The vertical singlet–triplet gap of quinazoline, by partitioning

Quinazoline, C₈H₆N₂, has the SMILES c1ccc2ncncc2c1, whose order numbers its heavy atoms. It is held planar, with these (y, z) in Å: C1 (0.60, −2.14), C2 (−0.82, −2.10), C3 (−1.50, −0.90), C4 (−0.78, 0.32), N5 (−1.45, 1.51), C6 (−0.71, 2.60), N7 (0.65, 2.69), C8 (1.30, 1.54), C9 (0.65, 0.28), C10 (1.33, −0.97). Hydrogens lie on the outer bisectors, with C–H = 1.09 Å. Ĥ is the Coulomb Hamiltonian of 8 of its 10 valence π electrons (60 electrons in all are frozen) in 8 orbitals: π₂² π₃² π₄² π₅² of Hartree–Fock (RHF) in 6-31G, and the lowest 4 of the 5 virtual π combinations closest to the STO-3G space. Its rounded integrals define a finite-basis problem, not the continuum one. Energies are in mEh, with totals counted from E(RHF) = −415.163 Eh. The Fock levels are π₂ −494, π₃ −442 (28% on N5), π₄ −359, π₅ −327 (24% on C3), π₆ 127 (27% on C8), π₇ 174 (23% on C6), π₈ 255 and π₉ 333. Percentages are uncertified weights of orbitals on atoms and, below, of vectors in excitations i → a of the RHF determinant (only the largest are listed). The active orbitals are then relaxed to minimize the mean energy of the two states below (CASSCF), and keep their names.

Bound G = E(triplet) − E(singlet) between the lowest states of each spin in these orbitals (labels in Cs), from growing sets of perturbatively selected configurations. Bounds are rounded outwards. Widths are taken from the printed bounds; other table entries, intermediate steps and diagnostics use unrounded values.

As an exception, the bounds on G come from the printed bounds on the two energies. The Ritz bound U is rounded up.

Each set starts from the heaviest configuration in its spin's lowest state, as found by an untimed diagonalization. The kept configurations give a Ritz bound U, with residual r. Replacing Ĥ's block among the others by anything smaller gives a lower bound, as a small Schur complement. Two choices are a flat floor q, and a scaled diagonal U + κ(D − U), with D each configuration's mean energy. The best q and κ are found from that whole block, and proved by Cholesky factorizations. For small r, the scaled bound is usually about U − e₂/κ, where e₂ = Σr²/(D − U) is the second-order correction.

The singlet (1764 ¹A′ states) starts from RHF's occupations. Its largest second-order terms are 10.4 (π₄ π₅ → π₆ π₇), 5.77 (π₃ π₅ → π₆ π₈) and 4.63 (π₃ π₄ → π₇ π₈). With a residual norm of 244.22 and q = 103, the flat bound is 52.45 − √(50.55² + 244.22²) ≈ −197.0.
kept | ms | U | ‖r‖ | q | flat bound | e₂ | κ | scaled bound | state that limits κ
1 | 3700 | 1.9 | 244 | 103 | −197.0 | 83.3 | 0.21 | −177.2 | 20% π₄ → π₆
6 | 4300 | −17.5 | 224 | 104 | −192.3 | 63.1 | 0.25 | −164.3 | 20% π₄ → π₆
29 | 3700 | −53.6 | 163 | 117 | −164.3 | 27.9 | 0.33 | −127.1 | 23% π₅ → π₇
113 | 3100 | −80.2 | 98.3 | 171 | −128.4 | 7.43 | 0.47 | −98.2 | 22% π₄ → π₆
314 | 3200 | −86.5 | 62.5 | 189 | −107.9 | 2.63 | 0.54 | −92.1 | 30% π₄ → π₆
794 | 5600 | −89.14 | 27.9 | 347 | −91.36 | 0.462 | 0.67 | −89.90 | 5.4% π₄ π₅² → π₆ π₇ π₈
With 314 kept, the scaled bound is 2.4 under the uncertified −89.667, and the flat one 18. Plain U − e₂ is no bound: with 1 kept it gives −81.4, above that −89.667.

The triplet (2352 ³A′ states) starts from π₅ → π₆. Left outside is a state that is 54% π₄ → π₆, too low for a useful κ. With a residual norm of 237.94 and q = 89, the flat bound is 126.39 − √(37.39² + 237.94²) ≈ −114.5.
kept | ms | U | ‖r‖ | q | flat bound | e₂ | κ | scaled bound | state that limits κ
1 | 5700 | 163.8 | 238 | 89 | −114.5 | – | – | – | 54% π₄ → π₆
8 | 5400 | 133.4 | 228 | 95 | −118.9 | – | – | – | 51% π₄ → π₆
33 | 8300 | 96.0 | 198 | 172 | −81.4 | 48.7 | 0.19 | −47.6 | 26% π₂ → π₆
131 | 7300 | 60.2 | 139 | 223 | −42.9 | 19.5 | 0.35 | 1.5 | 22% π₅ → π₉
400 | 6800 | 43.6 | 92.3 | 312 | 5.6 | 7.00 | 0.48 | 27.0 | 12% π₅ → π₉
1060 | 8400 | 36.5 | 45.5 | 448 | 30.4 | 1.37 | 0.63 | 34.1 | 3.9% π₃ π₄² π₅ → π₆ π₇ π₈ π₉
With 400 kept, the scaled bound is 7.9 under the uncertified 34.922, and the flat one 29. Plain U − e₂ is no bound: with 33 kept it gives 47.3, above that 34.922. Ignoring the signs outside the kept 400, as Gershgorin's discs do, would cut κ from 0.48 to −1.33.

Row by row, with the better lower bound, G lies in [−116.4, 341.0], [−101.4, 297.7], [6.0, 223.1], [81.7, 158.4], [113.5, 135.7] and [123.24, 126.40]. The last is [3.353, 3.440] eV, with a width of 2.5% of the uncertified |G| = 124.6 mEh. In this space the singlet is lower, as row 3 is the first to show.